Temple and Lehmann bounds for the Haken exciton potential in the s wave

In the continuum in three dimensions, H = −½∇² + V(r) in atomic units, with V(r) = −(1 + 2(e^(−2r) + e^(−4r)))/r. Bound the lowest level E with ℓ = 0, using N-term polynomials in r times r e^(−4r) or in r² times r e^(−5r²) as reduced radial functions. Errors are relative to the binding energy.

Bounds are rounded outwards (lower ones down, upper ones up), and Temple's parameter ρ is rounded down. Errors and the gap come from the printed numbers.

Temple's bound, E ≥ ⟨H⟩ − σ²/(ρ − ⟨H⟩) with σ² = ⟨H²⟩ − ⟨H⟩², follows from (H − E)(H − ρ) ≥ 0. It needs a ρ above ⟨H⟩ and no higher than the rest of this sector's spectrum. Interval arithmetic shows V ≥ −0.8 − 0.960792/sinh²(2.8r) − 40.425 sech²(2.8r). That Pöschl–Teller potential, a constant plus ½[α²s(s − 1)/sinh²(αr) − α²b(b + 1) sech²(αr)] with α = 2.8, s = 0.57 and b = 2.75, adds ½[−α²(b − s − 2n)²] to that constant for n nodes. It therefore has its second level at −0.8 + ½[−(2.8·0.18)²] ≈ −0.927, so take ρ = −1. For reference, node counting gives −4.75782745 < E < −4.75782744. The tables give the N-term Ritz upper bound, that state's variance and Temple bound, and Lehmann's lower bound. Brackets give errors from the middle of the node count's interval.

For u = r e^(−4r), Hu/u = 3/r − 8 − 2e^(−2r)/r − 2e^(−4r)/r. ⟨1/r⟩ = 4, ⟨e^(−2r)/r⟩ = 2.56 and ⟨e^(−4r)/r⟩ = 16/9 ≈ 1.77778, so ⟨H⟩ ≈ −4.67556. The square is 9/r² − 48/r + 64 − 12e^(−2r)/r² + 32e^(−2r)/r − 8e^(−4r)/r² + 32e^(−4r)/r + 8e^(−6r)/r² + 4e^(−8r)/r², so ⟨H²⟩ ≈ 288.000 − 192.000 + 64.000 − 307.200 + 81.920 − 170.667 + 56.889 + 146.286 + 64.000 ≈ 31.228 and σ² ≈ 9.367. Temple subtracts 9.367/3.676 ≈ 2.548.
With u normalized and ru added, the matrices of 1, H and H² are S ≈ [[1, 0.375], [0.375, 0.1875]], H ≈ [[−4.67556, −1.61659], [−1.61659, −0.330348]] and G ≈ [[31.2279, 18.5367], [18.5367, 16.1823]]. From the unrounded entries, Ritz's equation is λ² − 0.115832λ − 22.8013 ≈ 0. Lehmann's bound, the best Temple bound in the span, is the root below ρ of det(G − ρH − λ(H − ρS)), here λ² − 19.7165λ − 132.431 ≈ 0.
N | Ritz | its σ² | its Temple bound | Lehmann
1 | −4.675 (1.7%) | 9.37 | −7.23 (52%) | −7.23 (52%)
2 | −4.717 (0.86%) | 5.29 | −6.15 (29%) | −5.30 (11%)
3 | −4.7542 (0.076%) | 0.876 | −4.99 (4.9%) | −4.809 (1.1%)
4 | −4.75716 (0.014%) | 0.209 | −4.813 (1.2%) | −4.7673 (0.20%)
6 | −4.757808 (0.00041%) | 0.00987 | −4.7605 (0.056%) | −4.75816 (0.0070%)
8 | −4.75782669 (0.000016%) | 0.000550 | −4.75798 (0.0032%) | −4.757843 (0.00033%)
At N = 8 (90 ms), the Ritz state's innermost 1% of probability carries 88% of σ², and its outermost 1% carries 1%. The node count's ρ = −0.27 would take Lehmann's bound to −4.7578369 (0.00020%).

For u = r e^(−5r²), Hu/u = −1/r + 15 − 50r² − 2e^(−2r)/r − 2e^(−4r)/r. ⟨1/r⟩ = 2√10/√π ≈ 3.568248, ⟨r²⟩ = 3/20 = 0.15, ⟨e^(−2r)/r⟩ ≈ 2.121091 and ⟨e^(−4r)/r⟩ ≈ 1.353823, so ⟨H⟩ ≈ −3.01808. The square is 1/r² − 30/r + 225 + 100r − 1500r² + 2500r⁴ + 4e^(−2r)/r² − 60e^(−2r)/r + 200r e^(−2r) + 8e^(−4r)/r² − 60e^(−4r)/r + 200r e^(−4r) + 8e^(−6r)/r² + 4e^(−8r)/r², so ⟨H²⟩ ≈ 20.00 − 107.05 + 225.00 + 35.68 − 225.00 + 93.75 + 57.89 − 127.27 + 32.19 + 88.58 − 81.23 + 15.76 + 70.72 + 29.18 ≈ 128.2 and σ² ≈ 119.1. Temple subtracts 119.1/2.018 ≈ 59.02.
Adding r²u gives S ≈ [[1, 0.15], [0.15, 0.0375]], H ≈ [[−3.01808, −0.461377], [−0.461377, 0.0617648]] and G ≈ [[128.211, 6.5608], [6.5608, 3.05297]]. From the unrounded entries, Ritz's equation is λ² − 5.80000λ − 26.6187 ≈ 0. Lehmann's is λ² + 33.4361λ − 1186.56 ≈ 0.
N | Ritz | its σ² | its Temple bound | Lehmann
1 | −3.018 (37%) | 119.1 | −62.1 (1210%) | −62.1 (1210%)
2 | −3.018 (37%) | 118 | −61.5 (1190%) | −55.1 (1060%)
3 | −3.93 (17%) | 117.4 | −44.0 (825%) | −33.0 (594%)
4 | −3.96 (17%) | 124 | −45.9 (865%) | −31.9 (570%)
6 | −4.25 (11%) | 129 | −44.0 (825%) | −26.5 (457%)
8 | −4.39 (7.7%) | 130.8 | −43.0 (804%) | −24.0 (404%)
At N = 8 (2.0 s), the Ritz state's innermost 1% of probability carries 82% of σ², and its outermost 1% carries 1%.

With ρ = −1, the tables give at best −4.757843 ≤ E ≤ −4.75782669, a gap of 0.00034%.